Barta's bound for the XY model on an offset stack of two triangles

For 6 spins 1/2, H = Σ (−SᵢˣSⱼˣ − SᵢʸSⱼʸ) over 9 bonds: 1–2, 1–3, 2–3, 2–4, 3–4, 3–5, 4–5, 4–6, 5–6. Bound the lowest energy E with total Sᶻ = 0, and the step from E to the lowest energy with Sᶻ = 1.

Bounds are rounded outwards (lower ones down, upper ones up) unless marked “about”, and the stars' minima are rounded down. Errors and the step's range come from the printed bounds.

Every exchange element is −1/2, though the graph has odd loops, so E ≥ min Hψ/ψ for any ψ > 0 on the 20 configurations with 3 spins down. If a counts antiparallel bonds, ψ = 1 has Hψ/ψ = −0.5a. As a is at most 7 and averages 9×2×3×3/(6×5) = 27/5, −3.5 ≤ E ≤ −2.700.

Take ψ = tᵃ with t = 1.14. Exchanging an antiparallel bond's spins adds −½t^(the change in a) to the diagonal energy. The worst configuration at each a:
a | configurations | down spins of the worst | Hψ/ψ
7 | 2 | {1,4,5} | −½(4t⁻¹ + 3t⁻²) ≥ −2.909
6 | 8 | {2,3,5} | −½(t + 2 + 3t⁻¹) ≥ −2.886
5 | 8 | {1,3,5} | −½(t² + 4t) ≥ −2.930
3 | 2 | {1,2,3} | −½(2t³ + t²) ≥ −2.132
So E ≥ −2.930. Raising t worsens the row a = 5, and lowering it a = 7. Numerically, those values of a hold 35% and 17% of the true state's weight.

For comparison, a star of d bonds with Sᶻ = m has its lowest level at −Δ/4 − ½√((d+1)²/4 + (Δ² − 1)m²) if |m| ≤ (d − 1)/2, where Δ = 0 is the zz coupling. Its polarized states, at Δd/4, lie higher. H is half the sum of the stars of 2, 3 and 4 bonds around every site, with the minima −½√(1.5² − 1×0.5²), −4/4 and −½√(2.5² − 1×0.5²), so E ≥ ½(−2×0.708 − 2×1 − 2×1.225) = −2.933.

The eigenvector certifies −2.79927 ≤ E ≤ −2.79926. Barta's and Rayleigh's bounds, each optimized, with parameters counted after symmetry and errors relative to that upper end:
  tᵃ (1 parameter): −2.920 (4.3%) and −2.786 (0.47%)
  a factor per bond (5 parameters): −2.79973 (0.017%) and −2.79926 (<0.001%)
  + pairs at distance 2 (6 parameters): −2.79927 (<0.001%) and −2.79926 (<0.001%)
  + all pairs (6 parameters): −2.79927 (<0.001%) and −2.79926 (<0.001%)
Rayleigh's best t is about 1.191, and at its unrounded value Barta's bound is about −3.1.

With 2 spins down, such functions give [−2.50631, −2.5063]. So by them alone the step lies between −2.50631 + 2.79926 = 0.29295 and −2.5063 + 2.79927 = 0.29297. That sector's eigenvector certifies [−2.50631, −2.50630], and the two eigenvectors put the difference in [0.29295, 0.29297].